Free energy of the Blume–Capel model on the medial trellis lattice with two types of bond

The infinite medial trellis lattice has sites A to E in each cell (x,y). With a bare letter meaning cell 0, the bonds of type 1 are the translates of A–B, A–B(1,0), A–D(1,−1), A–E(0,−1), B–C, B–C(−1,0), C–D and C–E; those of type 2 are the translates of D–E and D–E(−1,0). Each site has a spin σ = +1, 0 or −1. The Boltzmann weight has a factor (3/5)^(σᵢσⱼ) for each bond of type 1, (3/2)^(σᵢσⱼ) for each bond of type 2 and 5^(σᵢ²) for each site. Z sums these weights on a box of N sites with free boundaries. Bound p = lim (ln Z)/N, which is −βf per site.

Bounds are rounded outwards (lower ones down, upper ones up). Gaps and percentages come from the printed numbers.

Give the states +, 0, − independent probabilities (1/48, 1/32, 91/96) on A and C; (93/98, 3/98, 1/49) on B; (27/29, 1/29, 1/29) on D and E. By Gibbs–Bogoliubov, p is at least any state's entropy plus its mean log weight, here 0.2625 − 1.3536 ln(3/5) + 0.3215 ln(3/2) + 0.9676 ln 5, so p ≥ 2.6416.

Order the sites by y, then x, then letter, and write the weight as a product of one factor W per site, which depends on that site and on a few earlier ones, its shield. Summing over the last site turns its W into a number R(shield), and so on backwards, so each site multiplies Z by between min R and max R. Moving a positive factor from some sites in one W to their translates in another leaves p unchanged, and can make R more even. Each site is numbered 0, and its shield 1, 2, … is the first k of its list, but always includes those before the semicolon, with which it interacts.
A: D(1,−1), E(0,−1); A(−1,0), C(−1,0), D(2,−1), E(1,−1), E(−1,0)
B: A, C(−1,0), A(−1,0); E(−1,0), D(2,−1), E(1,−1), D(3,−1)
C: B; E(−1,0), A, D(2,−1), E(1,−1), D(3,−1), E(2,−1)
D: C, E(−1,0); D(−1,0), E(−2,0), A, D(−2,0), E(−3,0)
E: D, C; E(−1,0), A, D(2,−1), E(1,−1), D(3,−1)
Shield states are listed up to reversing all spins.

With nothing moved, only the sites that interact with site 0 matter.
A: W = (3/5)^(σ₀σ₁ + σ₀σ₂) · 5^(σ₀²), so R(++) = 9/5 + 1 + 125/9 = 751/45, R(+0) = R(0+) = 3 + 1 + 25/3 = 37/3, R(+−) = R(00) = 2×5 + 1 = 11.
B: W = (3/5)^(σ₀σ₁ + σ₀σ₂ + σ₀σ₃) · 5^(σ₀²), so R(+++) = 1.08 + 1 + 23.15 = 25.23, R(++0) = R(+0+) = R(0++) = 1.80 + 1 + 13.89 = 16.69, R(+0−) = R(+−0) = R(0+−) = R(000) = 2×5.00 + 1 = 11.00, and otherwise R = 12.33.
C: W = (3/5)^(σ₀σ₁) · 5^(σ₀²), so R(+) = 3 + 1 + 25/3 = 37/3, R(0) = 2×5 + 1 = 11.
D: W = (3/5)^(σ₀σ₁) · (3/2)^(σ₀σ₂) · 5^(σ₀²), so R(++) = 9/2 + 1 + 50/9 = 199/18, R(+0) = 3 + 1 + 25/3 = 37/3, R(+−) = 2 + 1 + 25/2 = 31/2, R(0+) = 15/2 + 1 + 10/3 = 71/6, R(00) = 2×5 + 1 = 11.
E: W = (3/5)^(σ₀σ₂) · (3/2)^(σ₀σ₁) · 5^(σ₀²), so R(++) = 9/2 + 1 + 50/9 = 199/18, R(+0) = 15/2 + 1 + 10/3 = 71/6, R(+−) = 25/2 + 1 + 2 = 31/2, R(0+) = 3 + 1 + 25/3 = 37/3, R(00) = 2×5 + 1 = 11.
Hence, rounding outwards, 11 × 11.00 × 11 × 11 × 11 ≤ e^(5p) ≤ 751/45 × 25.23 × 37/3 × 31/2 × 31/2, and 2.397 ≤ p ≤ 2.808.

At k = 1, move factors from 2 of A to 0 of E; 1 of B to 0 of A; 3 of B to 0 of A; 2 of B to 0 of C; 1 of C to 0 of B and 1,2 of A to 0,2 of D.
A: W = (3/5)^(σ₀σ₁ + σ₀σ₂) · 5^(σ₀²) · (6/7)^(−2σ₀² + σ₂²) · (4/5)^(σ₁σ₂), so R(++) = 1.68 + 0.69 + 12.96 = 15.33, R(+0) = 4.083 + 1 + 11.343 ≈ 16.43, R(+−) = 2×7.29 + 1.07 = 15.65, R(0+) = 3.50 + 0.86 + 9.72 = 14.08, R(00) = 2×6.806 + 1 ≈ 14.61.
B: W = (3/5)^(σ₀σ₁ + σ₀σ₂ + σ₀σ₃) · 5^(σ₀²) · (6/7)^(−σ₀² + σ₁² + σ₃²) · (4/5)^(σ₂²), so R(+++) = 0.74 + 0.59 + 15.87 = 17.20, R(++0) = R(0++) = 13.24, R(++−) = R(+−+) = R(+−−) = 2.057 + 0.588 + 5.714 = 8.359, R(+0+) = 14.18, R(+00) = R(00+) = 12.19, R(+0−) = 9.306, R(+−0) = R(0+−) = 8.686, R(0+0) = 11.38, R(000) = 12.67.
C: W = (3/5)^(σ₀σ₁) · 5^(σ₀²) · (5/4)^(σ₀²) · (6/7)^(σ₁²), so R(+) = 45/14 + 6/7 + 125/14 = 13, R(0) = 2×25/4 + 1 = 27/2.
D: W = (3/5)^(σ₀σ₁) · (3/2)^(σ₀σ₂) · 5^(σ₀²) · (5/4)^(σ₀σ₂), so R(++) = 45/8 + 1 + 40/9 = 797/72, R(+0) = 3 + 1 + 25/3 = 37/3, R(+−) = 8/5 + 1 + 125/8 = 729/40, R(0+) = 75/8 + 1 + 8/3 = 313/24, R(00) = 2×5 + 1 = 11.
E: W = (3/5)^(σ₀σ₂) · (3/2)^(σ₀σ₁) · 5^(σ₀²) · (7/6)^(σ₀²), so R(++) = 21/4 + 1 + 175/27 = 1375/108, R(+0) = 35/4 + 1 + 35/9 = 491/36, R(+−) = 175/12 + 1 + 7/3 = 215/12, R(0+) = 7/2 + 1 + 175/18 = 128/9, R(00) = 2×35/6 + 1 = 38/3.
Hence, rounding outwards, 14.07 × 8.359 × 13 × 11 × 38/3 ≤ e^(5p) ≤ 16.43 × 17.21 × 27/2 × 729/40 × 215/12, and 2.453 ≤ p ≤ 2.808.

Next, arbitrary moved factors are optimized for each side separately, the lower one by a local search, which tries breaking the symmetry only up to k = 6. The upper bound is then the Markov entropy decomposition, which replaces the entropy per site by that of a site given its shield. Gaps are relative to Δ = p − 2.1716, the gain over uniformly random states, which is 0.491 at the midpoint of the best bounds.
k | shield states | p ≥ | p ≤ | gap/Δ | time
1 | 31 | 2.651 | 2.768 | 24% | 0.2 s
2 | 34 | 2.652 | 2.742 | 18% | 0.2 s
3 | 70 | 2.653 | 2.717 | 13% | 0.3 s
4 | 205 | 2.653 | 2.697 | 9.0% | 0.6 s
5 | 610 | 2.653 | 2.687 | 6.9% | 1 s
6 | 1,825 | 2.653 | 2.682 | 5.9% | 7 s
7 | 5,470 | 2.653 | 2.673 | 4.1% | 18 s

The table's best lower bound uses factors that break the symmetry as the product state does. The symmetric ones found give only 2.608. The Bethe approximation, 2.6518, lies 0.24% of Δ below the best lower bound. At k = 4, the upper bound is 2.808 with nothing moved, 2.785 with one-site factors and 2.697 with pairs, as with all factors.

The local distribution that attains the k = 7 upper bound has, uncertified, ⟨σᵢσⱼ⟩ = −0.700 on type 1, ⟨σᵢσⱼ⟩ = 0.657 on type 2 and ⟨σᵢ²⟩ = 0.958, against −0.846, 0.804 and 0.968 in the product state.